Raising a lower bound a few operators at a time: two O–O σ bonds of trioxidane with its O1–O2 and O2–O3 bonds stretched to 1.80 Å

Trioxidane (H₂O₃, SMILES OOO, with its heavy atoms numbered from the left), with its O1–O2 and O2–O3 bonds stretched from 1.39 to 1.80 Å. We keep 4 electrons in 4 atom-centred combinations of RHF/6-31G orbitals, and freeze the other 22. They are 1 = p(O1→O2), 2 = p(O2→O1), 3 = p(O2→O3), 4 = p(O3→O2).

Let a_p and b_p remove an up and a down electron from orbital p, and E_pq = a_p†a_q + b_p†b_q. Then H = Σ h_pq E_pq + ½ Σ (pq|rs) (E_pq E_rs − δ_qr E_ps) is defined by these rounded integrals, with h_pq = h_qp and (pq|rs) = (qp|rs) = (rs|pq). Any others are set to zero. That can drop small repulsion integrals, apart from their mean field, which we add to h. With that and the rounding, this H is only a model of the active space. Energies are in millihartree.
h11 = −1517, h22 = −2078, h33 = −2078, h44 = −1517, h12 = −141, h13 = −6, h14 = −6, h23 = −58, h24 = −6, h34 = −141
(11|11) = 823, (11|22) = 359, (11|33) = 308, (11|44) = 196, (22|22) = 841, (22|33) = 743, (22|44) = 308, (33|33) = 841, (33|44) = 359, (44|44) = 823
(12|12) = 7, (23|23) = 50, (34|34) = 7
(11|12) = −9, (11|13) = −2, (11|14) = −2, (11|23) = 4, (11|24) = 5, (11|34) = −2, (22|12) = −9, (22|13) = 3, (22|23) = 6, (22|24) = 5, (22|34) = −13, (33|12) = −13, (33|13) = 5, (33|23) = 6, (33|24) = 3, (33|34) = −9, (44|12) = −2, (44|13) = 5, (44|14) = −2, (44|23) = 4, (44|24) = −2, (44|34) = −9
(12|23) = 2, (23|34) = 2

E₀ is the lowest energy of this finite-basis H for 4 electrons with total spin 0. ⟨H⟩ is linear in the moments γ_pq = ⟨E_pq⟩ and Γ(pq|rs) = ⟨E_pq E_rs⟩ − δ_qr γ_ps, the spin-free one- and two-electron reduced density matrices (RDMs). As H is real, we can take the state to be real, with γ_pq = γ_qp and Γ(pq|rs) = Γ(rs|pq) = Γ(qp|sr). Minimizing ⟨H⟩ over all values of the moments that meet a chosen set of necessary conditions is a semidefinite program, and gives a lower bound (the variational 2-RDM method, or bootstrap).

Our operators are the excitations E_pq, the triplet excitations M_pq = √6 b_p†a_q, the singlet pairs S_pq = b_q a_p + b_p a_q, the triplet pairs T_pq = √6 a_q a_p, the hole pairs S† and T†, and c_p = √2 a_p and c†. The square roots only clear fractions. Averaging a state over all directions of its spin leaves γ and Γ unchanged, so we always do so, for trial states too. Then γ and Γ determine the averages of our operators' products. Normal ordering gives
⟨E_pq†E_rs⟩ = δ_pr γ_qs + Γ(qp|rs)
⟨S_pq†S_rs⟩ = Γ(pr|qs) + Γ(ps|qr)
For holes, add 2δ_pq w_rs + 2δ_rs w_pq − δ_ps w_rq − δ_rq w_ps to each Γ(pq|rs), where w = δ − γ.

The N-representability conditions that we impose are:
- Sum rules, two for the number of electrons and one for the total spin: Σ γ_pp = 4, Σ_r Γ(pq|rr) = 3γ_pq and Σ_r Γ(pr|rq) = 0.
- Box bounds: 0 ≤ γ_pp ≤ 2, 0 ≤ Γ(pp|qq) ≤ 4, and any other γ is within ±1 and Γ within ±2.
- ⟨A†A⟩ ≥ 0 for each single operator A above.
- The square O†O has ⟨O†O⟩ ≥ 0 for every real combination O of the operators in a chosen basis, so that their moment matrix ⟨A†B⟩ is positive semidefinite. It has a block for each type of operator, and the constant 1 counts as type E. Complete blocks give the P (S, T), Q (S†, T†) and G (E, M) conditions.

This H is small enough to diagonalize, so we do that first. To make a trial state, we take the main kets of the exact lowest state, and optimize and round their amplitudes. This trial state, which we don't normalize, gives an upper bound. In its kets, pq creates the singlet pair a_p†b_q† + a_q†b_p†, and pp creates a_p†b_p†.
ψ = 50|12 34⟩ + 26|12 33⟩ + 26|22 34⟩ + 23|11 34⟩ + 23|12 44⟩ + 16|11 33⟩ + 16|22 44⟩ + 12|22 33⟩ + 8|11 44⟩ + 6|14 23⟩ − 3|14 22⟩ − 3|14 33⟩
Its energy is U ≈ −5275.841, and its correlation energy, counted from the determinant of its most occupied natural orbitals, is 157. The orbitals hold 0.97, 1.03, 1.03 and 0.97 electrons. By the gap we mean U minus the lower bound, and by a gain or loss a rise or fall of the lower bound. We also solve with complete blocks beforehand, and use that bound and E₀ to judge our progress and decide when to stop.

We start from 28 operators, and add 9 by a quick search that, after each solve, takes the candidate with the highest estimated gain per operator. That gives this basis:
Complete blocks: M, T, T†
Block E: E11, E12, E21, E22, E33
Block S: S34, S44
Block S†: S34†, S44†
The bound is then −5310.2.

At each step we look for single operators or small groups that would rule out the current minimizer, and shortlist them, mainly by cheap estimates that use ψ. We try each candidate by solving again, and keep the one that raises the bound most per operator. Those that we show or work through are picked afterwards: the winner, and a sample that favours large gains and violations. Choices are made before rounding, and ties or very near ties are broken arbitrarily. Gains, losses and computed bounds follow from the rounded gaps, so a very small gain or loss shows as zero. Moments, matrix entries, weights and other diagnostics are each rounded from unrounded values, so they can disagree in the last digits, or show as zero when small. Numbers are computed in floating point unless they are called proved. Proved bounds are rounded outwards, and the windows between them come from the printed numbers, as do percentages. By the minimizer we mean the optimal moments, taken near their analytic centre if they aren't unique.

The dual solution is a certificate: it writes ⟨H⟩ as the bound plus nonnegative terms, such as weighted squares. A term's slack is its value in ψ, so the slacks add up to the gap and show where the bound, or ψ, falls short. In a tight certificate, an operator's square can therefore have a large weight only if the operator nearly annihilates ψ. A certificate's split into squares isn't unique, so squares that we quote in different places can come from different splits. If a square averages to −v at the minimizer, forcing it up to zero should raise the bound by about kv²/2, where k is its stiffness. A new operator often gains more than that, since it allows other squares too. One extra solve gives the stiffness of every square: 1/k = gᵀ(∇²Φ)⁻¹g, where g is the gradient of that average with respect to the independent moments, and Φ = −μ Σ log det is the interior-point solver's barrier, summed over the blocks and scalar inequalities, at the central path's point with μ = gap/200.

Step 1. The gap is 34.4. We try 33 candidates, and show 10.
Slack in each block or other part of the certificate, leaving out any that rounds to zero: E 6.7, M 21.3, S 0.9, S† 0.7, T 2.4, T† 2.4.
The off-diagonal moments that lower the minimizer's energy most, relative to ψ, are Γ(23|23) = −0.26 (0.00 in ψ; coefficient 50 in ⟨H⟩, counting every term with this moment), Γ(23|32) = −0.87 (−0.62 in ψ; coefficient 50 in ⟨H⟩) and γ23 = 0.047 (0.031 in ψ; coefficient −116 in ⟨H⟩).
add | lowest eigenvector of the enlarged matrix | eigenvalue −v | eigenvector's square in ψ | k | kv²/2 | gain
1 | 0.6 E22 + 0.5 E11 − 0.4 E33 − 0.6 + … | −0.042 | 0.039 | 760 | 0.7 | 4.3
E44 | 0.6 E22 − 0.6 E33 + 0.5 E11 − 0.4 E44 + … | −0.11 | 0.008 | 420 | 2.5 | 4.3
S11 | 0.7 S44 + 0.6 S11 − 0.3 S34 | −0.37 | 0.16 | 16 | 1.1 | 0.9
S12, S22, S33 | 0.7 S22 + 0.6 S33 − 0.3 S34 − 0.2 S12 + … | −0.52 | 0.071 | 190 | 26 | 12.7
S22, S33 | 0.7 S33 + 0.6 S22 − 0.4 S34 + 0.2 S44 | −0.43 | 0.19 | 150 | 14 | 11.5
S11† | 0.7 S44† + 0.6 S11† + 0.3 S34† | −0.36 | 0.18 | 14 | 0.9 | 0.8
S12†, S22†, S33† | 0.7 S22† + 0.7 S33† + 0.3 S34† + 0.2 S12† + … | −0.51 | 0.076 | 130 | 17 | 13.2
S22† | 0.8 S44† + 0.5 S22† + 0.4 S34† | −0.14 | 0.12 | 160 | 1.6 | 2.4
S22†, S33† | 0.7 S33† + 0.6 S22† + 0.3 S34† + 0.1 S44† | −0.44 | 0.17 | 130 | 13 | 11.1
S33† | 0.9 S33† − 0.4 S44† + 0.2 S34† | −0.13 | 0.015 | 210 | 1.8 | 2.3
We keep S22 and S33. The new certificate has S22 in the square of S33 − 0.49 S34 + 0.34 S22 + …, with weight 29, and its cross terms with S22 supply 40 of the coefficient 50 of Γ(23|23) in ⟨H⟩.

Step 2. The gap is 22.86. We try 32 candidates.
Terms with most slack, taking at most one from each block: the square of E11 − 0.5 E22 − 0.45 E33 + 0.38 E21 + … with weight 216 has 5; the square of M42 + 0.55 M32 − 0.36 M41 − 0.32 M23 + … with weight 11 has 4.2; the square of S33 − 0.54 S44 + 0.32 S22 − 0.24 S34 with weight 31 has 2.3.
Off the diagonal, the energy is lowered most by Γ(23|32) = −0.84 (−0.62 in ψ; coefficient 50 in ⟨H⟩), γ23 = 0.08 (0.03 in ψ; coefficient −116 in ⟨H⟩), Γ(23|23) = −0.10 (0.00 in ψ; coefficient 50 in ⟨H⟩) and Γ(12|33) = 0.88 (0.83 in ψ; coefficient −26 in ⟨H⟩).
As a check, we then solve for each operator not yet in block E, with these gains: the constant → 1.44; E13 → 0.03; E14 → 0.01; E23 → 0.02; E24 → 0.00; E31 → 0.01; E32 → 0.12; E34 → 1.31; E41 → 0.14; E42 → 0.00; E43 → 0.28; E44 → 1.44.
And for each not yet in block S: S11 → 0.41; S12 → 1.19; S13 → 0.40; S14 → 0.00; S23 → 0.65; S24 → 0.26.
And for each not yet in block S†: S11† → 0.20; S12† → 0.08; S13† → 0.41; S14† → 0.05; S22† → 0.71; S23† → 0.00; S24† → 0.01; S33† → 0.41.
The best of these is also the best of our candidates. We keep the constant.

Step 3. The gap is 21.42. We try 29 candidates, and show 8.
Slack by part: E 5.5, M 9.0, S 3.2, S† 0.3, T 1.7, T† 1.7.
The minimizer has Γ(23|32) = −0.76 (−0.62 in ψ; coefficient 50 in ⟨H⟩), Γ(14|41) = −0.68 (−0.57 in ψ; coefficient 0 in ⟨H⟩), Γ(14|32) = −0.38 (−0.33 in ψ; coefficient 0 in ⟨H⟩), γ11 = 0.97, γ22 = 1.02, γ33 = 1.04, Γ(14|23) = −0.02 and Γ(23|23) = −0.13. For O = E32 + 0.9 E41 + 0.3 E23,
⟨O†O⟩ = [γ22 + Γ(23|32)] + 0.81[γ11 + Γ(14|41)] + 0.09[γ33 + Γ(23|32)] + 1.8Γ(14|32) + 0.6Γ(23|23) + 0.54Γ(14|23) = 0.26 + 0.23 + 0.03 − 0.68 − 0.08 − 0.01 = −0.25, against 0.17 in ψ.
Adding E23, E32 and E41 would give the enlarged matrix the lowest eigenvalue −0.14, whose eigenvector's square has stiffness 190, which suggests a gain of 1.9. They gain 2.43, and separately they gain 0.24, 1.08 and 0.25.
Other candidates:
add | eigenvector | −v | in ψ | k | kv²/2 | gain
E32, E41 | 0.7 E32 + 0.7 E41 − 0.1 E33 + 0.04 E11 + … | −0.11 | 0.070 | 250 | 1.5 | 1.62
S12 | 0.6 S22 + 0.6 S33 − 0.4 S12 − 0.3 S34 + … | −0.19 | 0.024 | 65 | 1.2 | 1.23
S23 | 0.7 S33 − 0.5 S23 + 0.3 S22 − 0.3 S44 + … | −0.094 | 0.13 | 240 | 1.1 | 1.65
S11† | 0.8 S44† + 0.5 S11† + 0.4 S34† | −0.17 | 0.10 | 12 | 0.17 | 0.24
S12† | 0.9 S44† + 0.5 S34† − 0.07 S12† | −0.0069 | 0.011 | 2300 | 0.05 | 0.18
S14† | 0.9 S44† + 0.5 S34† − 0.2 S14† | −0.0075 | 0.017 | 670 | 0.02 | 0.05
S22† | 0.8 S44† + 0.5 S34† + 0.3 S22† | −0.044 | 0.038 | 440 | 0.43 | 0.95
We keep S23, which takes a singlet pair from p(O2→O1) and p(O2→O3).

Step 4. The gap is 19.77. We try 28 candidates, and show 7.
The minimizer has Γ(23|23) = −0.11 (0.00 in ψ; coefficient 50 in ⟨H⟩) and Γ(13|23) = 0.07 (0.00 in ψ; coefficient 0 in ⟨H⟩). For A = S22, B = S33, C = S12 and D = S34,
⟨A†A⟩ = 2Γ(22|22) = 0.48
⟨A†B⟩ = 2Γ(23|23) = −0.23, ⟨B†B⟩ = 2Γ(33|33) = 0.53
⟨A†C⟩ = 2Γ(12|22) = 0.82, ⟨B†C⟩ = 2Γ(13|23) = 0.14, ⟨C†C⟩ = Γ(11|22) + Γ(12|21) = 1.54
⟨A†D⟩ = 2Γ(23|24) = −0.15, ⟨B†D⟩ = 2Γ(33|34) = 0.86, ⟨C†D⟩ = Γ(13|24) + Γ(14|23) = 0.07, ⟨D†D⟩ = Γ(33|44) + Γ(34|43) = 1.54
So O = A + B − 0.6C − 0.4D has ⟨O†O⟩ = −0.34, against 0.070 in ψ.
Adding S12 would give eigenvalue −0.15 and stiffness 61, so we expect 0.69. It gains 0.72.
Other candidates:
add | eigenvector | −v | in ψ | k | kv²/2 | gain
E34 | 0.6 E11 − 0.6 E33 − 0.4 E22 + 0.2 E34 + … | −0.035 | 0.016 | 1000 | 0.61 | 1.37
S11, S12 | 0.5 S11 − 0.4 S12 + 0.4 S33 + 0.4 S44 + … | −0.22 | 0.042 | 21 | 0.51 | 0.93
S14 | 0.6 S23 − 0.6 S14 − 0.4 S33 − 0.2 S22 + … | −0.078 | 0.11 | 310 | 0.94 | 0.60
S11† | 0.8 S44† + 0.4 S34† + 0.4 S11† | −0.14 | 0.092 | 15 | 0.15 | 0.23
S22† | 0.8 S44† + 0.5 S34† + 0.3 S22† | −0.059 | 0.048 | 350 | 0.61 | 1.23
S23† | 0.9 S44† + 0.5 S34† − 0.1 S23† | −0.0041 | 0.013 | 6000 | 0.05 | 0.13
We keep E34, which moves an electron from p(O3→O2) to p(O2→O3). The new certificate has E34 in the square of E22 + 0.36 E33 − 0.06 E34 − 1.53 + …, with weight 209, and its cross terms with E34 supply all of the coefficient −26 of Γ(22|34) in ⟨H⟩.

Step 5. The gap is 18.40. We try 28 candidates, and show 10.
The minimizer has Γ(11|33) = 1.06 (1.02 in ψ). For A = E11, B = E33, C = E21 and D = E43,
⟨A†A⟩ = γ11 + Γ(11|11) = 1.1563
⟨A†B⟩ = Γ(11|33) = 1.0642, ⟨B†B⟩ = γ33 + Γ(33|33) = 1.3048
⟨A†C⟩ = Γ(11|12) = 0.379, ⟨B†C⟩ = Γ(12|33) = 0.866, ⟨C†C⟩ = γ11 + Γ(12|21) = 1.742
⟨A†D⟩ = Γ(11|34) = 0.817, ⟨B†D⟩ = Γ(33|34) = 0.432, ⟨C†D⟩ = Γ(12|43) = 0.647, ⟨D†D⟩ = γ33 + Γ(34|43) = 1.790
So O = A − 0.95B + 0.4C − 0.4D has ⟨O†O⟩ = −0.010, against 0.11 in ψ.
Adding E43 would give eigenvalue −0.022 and stiffness 1500, so we expect 0.36. It gains 4.34.
Other candidates:
add | eigenvector | −v | in ψ | k | kv²/2 | gain
E23 | 0.6 E22 − 0.4 E11 − 0.1 E23 − 0.5 + … | −0.0029 | 0.011 | 9400 | 0.04 | 0.35
S11 | 0.6 S44 + 0.5 S11 − 0.5 S22 − 0.3 S33 + … | −0.085 | 0.023 | 25 | 0.09 | 0.15
S12 | 0.7 S22 + 0.5 S33 − 0.4 S12 − 0.2 S23 + … | −0.18 | 0.046 | 82 | 1.3 | 1.65
S24 | 0.8 S33 − 0.4 S44 − 0.2 S34 − 0.2 S24 + … | −0.0059 | 0.048 | 900 | 0.02 | 0.04
S11† | 0.8 S44† + 0.5 S34† + 0.4 S11† | −0.12 | 0.084 | 34 | 0.24 | 0.47
S12† | 0.9 S44† + 0.5 S34† − 0.08 S12† | −0.0092 | 0.013 | 2600 | 0.11 | 0.25
S12†, S22†, S33† | 0.6 S22† + 0.5 S33† + 0.4 S34† + 0.3 S44† + … | −0.26 | 0.035 | 250 | 8.5 | 3.17
S22† | 0.8 S44† + 0.5 S34† + 0.4 S22† | −0.11 | 0.076 | 360 | 2.2 | 2.74
S22†, S33† | 0.6 S33† + 0.5 S22† + 0.5 S34† + 0.4 S44† | −0.21 | 0.11 | 180 | 4.0 | 2.83
We keep E43, which moves an electron from p(O2→O3) to p(O3→O2).

Step 6. The gap is 14.06. We try 22 candidates, and show 8.
Slack by part: E 2.2, M 7.5, S 2.2, T 1.1, T† 1.1.
Terms with most slack: the square of M33 − 0.97 M42 − 0.93 M32 − 0.86 M34 + … with weight 3.9 has 2.8; the square of S33 − 0.37 S34 − 0.28 S44 + 0.26 S22 + … with weight 43 has 2.2; the square of E22 + 0.86 E33 − 0.3 E21 − 1.66 + … with weight 252 has 1.5.
(a) The minimizer has Γ(24|24) = −0.08 (0.00 in ψ; coefficient 0 in ⟨H⟩) and Γ(23|24) = −0.10 (0.00 in ψ; coefficient 0 in ⟨H⟩). For A = S44†, B = S22† and C = S34†,
⟨A†A⟩ = 4 − 4γ44 + 2Γ(44|44) = 0.48
⟨A†B⟩ = 2Γ(24|24) = −0.16, ⟨B†B⟩ = 4 − 4γ22 + 2Γ(22|22) = 0.38
⟨A†C⟩ = −2γ34 + 2Γ(34|44) = −0.85, ⟨B†C⟩ = 2Γ(23|24) = −0.20, ⟨C†C⟩ = 2 − γ33 − γ44 + Γ(33|44) + Γ(34|43) = 1.55
So O = A + 0.6B + 0.6C has ⟨O†O⟩ = −0.18, against 0.15 in ψ.
Adding S22† would give eigenvalue −0.11 and stiffness 370, so we expect 2.2. It gains 1.83.
(b) The minimizer has Γ(14|14) = −0.10 (0.00 in ψ; coefficient 0 in ⟨H⟩) and Γ(13|14) = −0.10 (0.00 in ψ; coefficient 0 in ⟨H⟩). For A = S44†, B = S34† and C = S11†,
⟨A†A⟩ = 4 − 4γ44 + 2Γ(44|44) = 0.48
⟨A†B⟩ = −2γ34 + 2Γ(34|44) = −0.85, ⟨B†B⟩ = 2 − γ33 − γ44 + Γ(33|44) + Γ(34|43) = 1.55
⟨A†C⟩ = 2Γ(14|14) = −0.19, ⟨B†C⟩ = 2Γ(13|14) = −0.20, ⟨C†C⟩ = 4 − 4γ11 + 2Γ(11|11) = 0.48
So O = A + 0.6B + 0.5C has ⟨O†O⟩ = −0.17, against 0.13 in ψ.
Adding S11† would give eigenvalue −0.11 and stiffness 29, so we expect 0.18. It gains 0.23.
Gains from other candidates: E14 and E23 → 2.40; S11 → 0.32; S12 → 1.21; S13 → 0.02; S11† and S12† → 0.24; S22† and S33† → 2.40.
We keep S22†, which puts a singlet pair into p(O2→O1).

Step 7. The gap is 12.23. We try 26 candidates, and show 9.
Off the diagonal, the energy is lowered most by γ23 = 0.09 (0.03 in ψ; coefficient −116 in ⟨H⟩), Γ(23|32) = −0.76 (−0.62 in ψ; coefficient 50 in ⟨H⟩) and Γ(23|23) = −0.09 (0.00 in ψ; coefficient 50 in ⟨H⟩).
The minimizer has Γ(23|23) = −0.09 (0.00 in ψ; coefficient 50 in ⟨H⟩) and γ23 = 0.09 (0.03 in ψ; coefficient −116 in ⟨H⟩). For A = S33†, B = S22†, C = S23† and D = S34†,
⟨A†A⟩ = 4 − 4γ33 + 2Γ(33|33) = 0.38
⟨A†B⟩ = 2Γ(23|23) = −0.18, ⟨B†B⟩ = 4 − 4γ22 + 2Γ(22|22) = 0.40
⟨A†C⟩ = −2γ23 + 2Γ(23|33) = −0.14, ⟨B†C⟩ = −2γ23 + 2Γ(22|23) = −0.05, ⟨C†C⟩ = 2 − γ22 − γ33 + Γ(22|33) + Γ(23|32) = 0.19
⟨A†D⟩ = −2γ34 + 2Γ(33|34) = −0.73, ⟨B†D⟩ = 2Γ(23|24) = −0.08, ⟨C†D⟩ = −γ24 + Γ(23|34) + Γ(24|33) = 0.07, ⟨D†D⟩ = 2 − γ33 − γ44 + Γ(33|44) + Γ(34|43) = 1.54
So O = A + 0.5B + 0.5C + 0.4D has ⟨O†O⟩ = −0.16, against 0.16 in ψ.
Adding S23† and S33† would give eigenvalue −0.10 and stiffness 230, so we expect 1.2. They gain 1.44, and separately they gain 0.04 and 0.57.
Other candidates:
add | eigenvector | −v | in ψ | k | kv²/2 | gain
E14, E23 | 0.7 E23 + 0.6 E14 + 0.3 E33 − 0.2 E22 + … | −0.094 | 0.055 | 360 | 1.6 | 1.39
E14, E23, E32 | 0.7 E23 + 0.6 E14 + 0.2 E33 + 0.2 E32 + … | −0.11 | 0.073 | 240 | 1.5 | 1.73
E23 | 0.7 E33 − 0.5 E22 + 0.3 E23 − 0.3 E11 + … | −0.014 | 0.027 | 820 | 0.08 | 0.27
E32, E41 | 0.7 E32 + 0.7 E41 − 0.2 E11 + 0.07 E33 + … | −0.086 | 0.070 | 350 | 1.3 | 1.27
S11 | 0.6 S22 − 0.5 S11 + 0.5 S33 − 0.3 S23 + … | −0.038 | 0.034 | 58 | 0.04 | 0.08
S12 | 0.7 S22 + 0.5 S33 − 0.4 S12 − 0.2 S23 + … | −0.088 | 0.021 | 60 | 0.23 | 0.35
S12†, S33† | 0.6 S22† + 0.6 S33† + 0.4 S34† + 0.3 S12† + … | −0.17 | 0.013 | 80 | 1.2 | 0.80
S33† | 0.8 S33† + 0.5 S34† + 0.4 S22† + 0.2 S44† | −0.061 | 0.070 | 270 | 0.50 | 0.57
We keep S23† and S33†. To see why S33† and S34† go together, note that S33†|12 44⟩ = −S34†|12 34⟩. These kets have amplitudes 23 and 50 in ψ, so they cancel in S33† + 0.46 S34†. Its square averages to 0.013 in ψ, against 0.38 for S33† alone. The new certificate has S33† in the square of S33† + 0.35 S34† + 0.25 S23† − 0.22 S44† + …, with weight 34, and its cross terms with S33† supply −48 of the coefficient −282 of γ34 in ⟨H⟩.

Step 8. The gap is 10.79. We try 22 candidates, and show 9.
(a) The minimizer has Γ(23|32) = −0.76 (−0.62 in ψ; coefficient 50 in ⟨H⟩) and Γ(23|33) = 0.035 (0.016 in ψ; coefficient 12 in ⟨H⟩). For A = S23, B = S33, C = S44 and D = S13,
⟨A†A⟩ = Γ(22|33) + Γ(23|32) = 0.238
⟨A†B⟩ = 2Γ(23|33) = 0.071, ⟨B†B⟩ = 2Γ(33|33) = 0.496
⟨A†C⟩ = 2Γ(24|34) = −0.003, ⟨B†C⟩ = 2Γ(34|34) = 0.424, ⟨C†C⟩ = 2Γ(44|44) = 0.381
⟨A†D⟩ = Γ(12|33) + Γ(13|32) = 0.422, ⟨B†D⟩ = 2Γ(13|33) = −0.006, ⟨C†D⟩ = 2Γ(14|34) = −0.028, ⟨D†D⟩ = Γ(11|33) + Γ(13|31) = 0.79
So O = A − 0.8B + 0.8C − 0.5D has ⟨O†O⟩ = −0.069, against 0.13 in ψ.
Adding S13 would give eigenvalue −0.029 and stiffness 720, so we expect 0.30. It gains 0.34.
(b) The minimizer has Γ(23|32) = −0.76 (−0.62 in ψ; coefficient 50 in ⟨H⟩), Γ(14|41) = −0.71 (−0.57 in ψ; coefficient 0 in ⟨H⟩), γ33 = 1.03, γ44 = 0.97 and Γ(14|32) = −0.35. For O = E14 + E23,
⟨O†O⟩ = [γ44 + Γ(14|41)] + [γ33 + Γ(23|32)] + 2Γ(14|32) = 0.260 + 0.270 − 0.700 = −0.170, against 0.14 in ψ.
Adding E14 and E23 would give eigenvalue −0.089 and stiffness 360, so we expect 1.4. They gain 1.68, and separately they gain 0.11 and 0.16.
(c) The minimizer has γ11 = 0.97 and γ22 = 1.03. For O = E32 + E41,
⟨O†O⟩ = [γ22 + Γ(23|32)] + [γ11 + Γ(14|41)] + 2Γ(14|32) = 0.270 + 0.260 − 0.700 = −0.170, against 0.14 in ψ.
Adding E32 and E41 would give eigenvalue −0.090 and stiffness 380, so we expect 1.5. They gain 1.63, and separately they gain 0.09 and 0.02.
Gains from other candidates: S11 → 0.13; S12 → 0.10; S24 → 0.13; S11† → 0.01; S12† → 0.12; S13† → 0.19.
We keep E14 and E23.

Step 9. The gap is 9.11. We try 19 candidates, and show 6.
Slack by part: E 3.6, M 2.7, S 0.9, S† 1.1, T 0.4, T† 0.4.
Terms with most slack: the square of E23 + 0.97 E14 + 0.74 E33 − 1.49 + … with weight 15 has 2.0; the square of S33† + 0.43 S34† + 0.23 S23† + 0.22 S22† + … with weight 35 has 1.1; the square of M33 + 0.62 M43 − 0.53 M34 + 0.38 M44 + … with weight 25 has 1.1.
(a) The minimizer has Γ(22|23) = 0.033 (0.016 in ψ; coefficient 12 in ⟨H⟩), Γ(11|11) = 0.1852 (0.190 in ψ), Γ(12|13) = −0.009 (0.000 in ψ; coefficient 0 in ⟨H⟩), Γ(12|12) = 0.2080, Γ(22|22) = 0.2400, Γ(22|33) = 1.01 and Γ(23|32) = −0.69. For O = S11 − 0.9 S22 + 0.2 S23,
⟨O†O⟩ = 2Γ(11|11) + 1.62Γ(22|22) + 0.04[Γ(22|33) + Γ(23|32)] − 3.6Γ(12|12) + 0.8Γ(12|13) − 0.72Γ(22|23) = 0.3704 + 0.3888 + 0.0128 − 0.7488 − 0.0072 − 0.0238 = −0.0078, against 0.028 in ψ.
Adding S11 would give eigenvalue −0.031 and stiffness 63, so we expect 0.03. It gains 0.04.
(b) The minimizer has Γ(23|32) = −0.69 (−0.62 in ψ; coefficient 50 in ⟨H⟩) and Γ(14|41) = −0.64 (−0.57 in ψ; coefficient 0 in ⟨H⟩). For A = E32, B = E41, C = E14 and D = E23,
⟨A†A⟩ = γ22 + Γ(23|32) = 0.329
⟨A†B⟩ = Γ(14|32) = −0.331, ⟨B†B⟩ = γ11 + Γ(14|41) = 0.339
⟨A†C⟩ = Γ(14|23) = 0.006, ⟨B†C⟩ = Γ(14|14) = −0.022, ⟨C†C⟩ = γ44 + Γ(14|41) = 0.339
⟨A†D⟩ = Γ(23|23) = −0.036, ⟨B†D⟩ = Γ(14|23) = 0.006, ⟨C†D⟩ = Γ(14|32) = −0.331, ⟨D†D⟩ = γ33 + Γ(23|32) = 0.333
So O = A + B + 0.9C + 0.9D has ⟨O†O⟩ = −0.069, against 0.26 in ψ.
Adding E32 and E41 would give eigenvalue −0.031 and stiffness 120, so we expect 0.06. They gain 0.77, and separately they gain 0.20 and 0.01.
Gains from other candidates: S12 → 0.08; S13 → 0.12; S11† → 0.04; S12† → 0.25.
We keep E32 and E41.

Step 10. The gap is 8.34. We try 16 candidates, and show 9.
The minimizer has Γ(23|23) = −0.04 (0.00 in ψ; coefficient 50 in ⟨H⟩). For A = S22†, B = S33†, C = S12† and D = S34†,
⟨A†A⟩ = 4 − 4γ22 + 2Γ(22|22) = 0.388
⟨A†B⟩ = 2Γ(23|23) = −0.085, ⟨B†B⟩ = 4 − 4γ33 + 2Γ(33|33) = 0.389
⟨A†C⟩ = −2γ12 + 2Γ(12|22) = −0.753, ⟨B†C⟩ = 2Γ(13|23) = 0.003, ⟨C†C⟩ = 2 − γ11 − γ22 + Γ(11|22) + Γ(12|21) = 1.56
⟨A†D⟩ = 2Γ(23|24) = 0.009, ⟨B†D⟩ = −2γ34 + 2Γ(33|34) = −0.752, ⟨C†D⟩ = Γ(13|24) + Γ(14|23) = 0.01, ⟨D†D⟩ = 2 − γ33 − γ44 + Γ(33|44) + Γ(34|43) = 1.57
So O = A + B + 0.5C + 0.5D has ⟨O†O⟩ = −0.10, against 0.032 in ψ.
Adding S12† would give eigenvalue −0.055 and stiffness 100, so we expect 0.15. It gains 0.27.
Gains from other candidates: E13 → 0.05; E31 → 0.12; E31 and E42 → 0.30; E42 → 0.21; S11 → 0.16; S12 → 0.27; S14 → 0.08; S11† → 0.25.
We keep S12†, which puts a singlet pair into p(O1→O2) and p(O2→O1). Note that S22†|11 34⟩ = −S12†|12 34⟩. These kets have amplitudes 23 and 50 in ψ, so they cancel in S22† + 0.46 S12†. Its square averages to 0.013 in ψ, against 0.38 for S22† alone. The new certificate has S12† in the square of S33† + 0.38 S34† + 0.35 S22† + 0.22 S23† + 0.08 S12† + …, with weight 21, and its cross terms with S12† supply 0.71 of the coefficient 4 of Γ(12|23) in ⟨H⟩.

Step 11. The gap is 8.07. We try 13 candidates, and show 6.
Off the diagonal, the energy is lowered most by γ23 = 0.061 (0.031 in ψ; coefficient −116 in ⟨H⟩), Γ(23|32) = −0.68 (−0.62 in ψ; coefficient 50 in ⟨H⟩) and Γ(23|23) = −0.04 (0.00 in ψ; coefficient 50 in ⟨H⟩).
add | eigenvector | −v | in ψ | k | kv²/2 | gain
E31 | 0.6 E23 + 0.6 E14 + 0.3 E32 − 0.3 E31 + … | −0.017 | 0.069 | 770 | 0.11 | 0.21
E31, E42 | 0.5 E23 + 0.5 E32 + 0.4 E14 − 0.4 E31 + … | −0.027 | 0.045 | 700 | 0.26 | 0.35
S11 | 0.5 S11 − 0.5 S22 − 0.5 S33 + 0.4 S34 + … | −0.061 | 0.010 | 42 | 0.08 | 0.22
S12 | 0.6 S22 + 0.5 S33 − 0.4 S34 − 0.4 S12 + … | −0.12 | 0.008 | 200 | 1.4 | 1.38
S13 | 0.7 S44 − 0.7 S33 + 0.3 S23 − 0.1 S13 + … | −0.0027 | 0.019 | 2200 | 0.01 | 0.02
S11† | 0.6 S11† − 0.5 S33† − 0.4 S34† + 0.3 S12† + … | −0.057 | 0.011 | 60 | 0.10 | 0.20
We keep S12, which takes a singlet pair from p(O1→O2) and p(O2→O1). Note that S22|22 34⟩ = S12|12 34⟩. These kets have amplitudes 26 and 50 in ψ, so they cancel in S22 − 0.52 S12. Its square averages to 0.012 in ψ, against 0.49 for S22 alone. The new certificate has S12 in the square of S33 + S22 − 0.52 S34 − 0.52 S12 + …, with weight 7.4, and its cross terms with S12 supply −15 of the coefficient −18 of Γ(12|22) in ⟨H⟩.

Step 12. The gap is 6.69. We try 14 candidates, and show 7.
Slack by part: E 3.4, M 2.8, S 0.2, S† 0.2, T 0.1.
(a) The minimizer has Γ(14|14) = −0.06 (0.00 in ψ; coefficient 0 in ⟨H⟩). For A = S11†, B = S12† and C = S44†,
⟨A†A⟩ = 4 − 4γ11 + 2Γ(11|11) = 0.473
⟨A†B⟩ = −2γ12 + 2Γ(11|12) = −0.853, ⟨B†B⟩ = 2 − γ11 − γ22 + Γ(11|22) + Γ(12|21) = 1.572
⟨A†C⟩ = 2Γ(14|14) = −0.113, ⟨B†C⟩ = 2Γ(14|24) = −0.001, ⟨C†C⟩ = 4 − 4γ44 + 2Γ(44|44) = 0.47
So O = A + 0.5B + 0.23C has ⟨O†O⟩ = −0.014, against 0.035 in ψ.
Adding S11† would give eigenvalue −0.070 and stiffness 44, so we expect 0.11. It gains 0.11.
(b) The minimizer has Γ(14|14) = −0.06 (0.00 in ψ; coefficient 0 in ⟨H⟩). For A = S11, B = S44, C = S12 and D = S34,
⟨A†A⟩ = 2Γ(11|11) = 0.37
⟨A†B⟩ = 2Γ(14|14) = −0.113, ⟨B†B⟩ = 2Γ(44|44) = 0.37
⟨A†C⟩ = 2Γ(11|12) = 0.75, ⟨B†C⟩ = 2Γ(14|24) = 0.00, ⟨C†C⟩ = Γ(11|22) + Γ(12|21) = 1.57
⟨A†D⟩ = 2Γ(13|14) = 0.00, ⟨B†D⟩ = 2Γ(34|44) = 0.75, ⟨C†D⟩ = Γ(13|24) + Γ(14|23) = 0.06, ⟨D†D⟩ = Γ(33|44) + Γ(34|43) = 1.57
So O = A + B − 0.4C − 0.4D has ⟨O†O⟩ = −0.16, against 0.038 in ψ.
Adding S11 would give eigenvalue −0.076 and stiffness 41, so we expect 0.12. It gains 0.13.
Gains from other candidates: E13 → 0.05; E13 and E24 → 0.18; E24 → 0.04; E31 and E42 → 0.18; E42 → 0.05.
We keep S11, which takes a singlet pair from p(O1→O2). Note that S11|11 34⟩ = S22|22 34⟩. These kets have amplitudes 23 and 26 in ψ, so they cancel in S11 − 0.88 S22. Its square averages to 0.022 in ψ, against 0.38 for S11 alone. The new certificate has S11 in the square of S44 + 0.99 S11 − 0.93 S33 − 0.93 S22 + …, with weight 1.7.

Step 13. The gap is 6.56. We try 22 candidates, and show 7.
Terms with most slack: the square of E33 + E22 − 0.24 E21 − 1.98 + … with weight 281 has 1.1; the square of M33 + 0.53 M44 + 0.47 M11 + 0.4 M21 + … with weight 40 has 1.1.
add | eigenvector | −v | in ψ | k | kv²/2 | gain
E13, E24 | 0.4 E14 − 0.4 E22 + 0.3 E33 + 0.3 E24 + … | −0.0040 | 0.012 | 1100 | 0.01 | 0.10
E24, E42 | 0.7 E11 − 0.5 E22 + 0.3 E21 − 0.3 E12 + … | −0.0015 | 0.0055 | 8100 | 0.01 | 0.06
E31, E42, E44 | 0.5 E11 − 0.4 E41 + 0.3 E32 − 0.3 E31 + … | −0.0069 | 0.011 | 860 | 0.02 | 0.10
E42 | 0.7 E11 − 0.5 E22 + 0.3 E21 + 0.07 E42 + … | −0.00088 | 0.0046 | 21000 | 0.01 | 0.04
S13, S14, S24 | 0.6 S23 + 0.6 S14 − 0.4 S13 − 0.4 S24 + … | −0.043 | 0.019 | 1700 | 1.6 | 0.86
S13†, S14†, S24† | 0.6 S23† + 0.6 S14† + 0.4 S24† + 0.4 S13† + … | −0.043 | 0.019 | 1700 | 1.6 | 0.92
S14†, S24† | 0.7 S33† − 0.4 S44† + 0.3 S23† + 0.3 S22† + … | −0.0038 | 0.021 | 1500 | 0.01 | 0.04
We keep S13†, S14† and S24†. Note that S14†|12 33⟩ = −S13†|12 34⟩. These kets have amplitudes 26 and 50 in ψ, so they cancel in S14† + 0.52 S13†. Its square averages to 0.14 in ψ, against 0.41 for S14† alone. The new certificate has S13† in the square of S14† + 0.99 S23† + 0.72 S24† + 0.71 S13† + 0.14 S33† + …, with weight 8.6, and its cross terms with S13† supply 3.4 of the coefficient 10 of Γ(13|33) in ⟨H⟩.

With 19 operators added, the bound is −5281.48 and the gap is 5.64. We stop here, because little is left to gain in this way.

To judge what completing one block would gain, we can add up kv²/2 over the negative eigenvectors that it would have at the last minimizer:
block | lowest eigenvalue | Σ kv²/2 | gain
E | −0.016 | 0.10 | 0.23
S | −0.0070 | 0.01 | 0.02
S† | −0.11 | 0.18 | 0.12
Completing every block, which gives all of P, Q and G, would leave a gap of 5.34. Adding the T1 and T2 conditions as well, ⟨O†O + OO†⟩ ≥ 0 for every cubic O, would leave 1.251.

To see which of the first 12 choices still matter, we take each out of the final basis in turn:
operators | gain when added | loss if removed now
S22, S33 | 11.5 | 3.08
1 | 1.44 | 3.77
S23 | 1.65 | 0.26
E34 | 1.37 | 6.56
E43 | 4.34 | 3.71
S22† | 1.83 | 3.76
S23†, S33† | 1.44 | 2.67
E14, E23 | 1.68 | 1.92
E32, E41 | 0.77 | 1.96
S12† | 0.27 | 1.82
S12 | 1.38 | 1.55
S11 | 0.13 | 0.36

The sum-of-squares certificate for the conditions that we chose, rounded to rational numbers and verified in exact arithmetic, proves E₀ ≥ −5281.49. These are some of its main squares:
weight | operator | slack
652 | E11 + 0.61 E22 + 0.42 E33 − 2.03 + … | 0.9
320 | E33 + 0.82 E22 − 0.25 E34 − 1.8 + … | 1.0
96 | E22 − 0.27 E21 − 0.25 E23 − 0.99 + … | 0.8
37 | M33 + 0.54 M44 + 0.48 M11 − 0.47 M34 + … | 1.0
16 | M34 + 0.88 M21 + 0.57 M44 + 0.49 M11 + … | 0.3
10 | M12 + 0.65 M43 − 0.61 M11 − 0.28 M44 + … | 0.1
The sum E11 + E22 counts the electrons in p(O1→O2) and p(O2→O1) together, and that number fluctuates much less than its parts: its variance is 0.0025 in ψ, against 0.21 for E11 alone.

With the trial state, we have proved −5281.49 ≤ E₀ ≤ −5275.84, a window of 5.65, or 3.6% of ψ's correlation energy. Our earlier diagonalization gave E₀ ≈ −5276.88, so the lower bound is off by 4.61 and the upper by 1.04.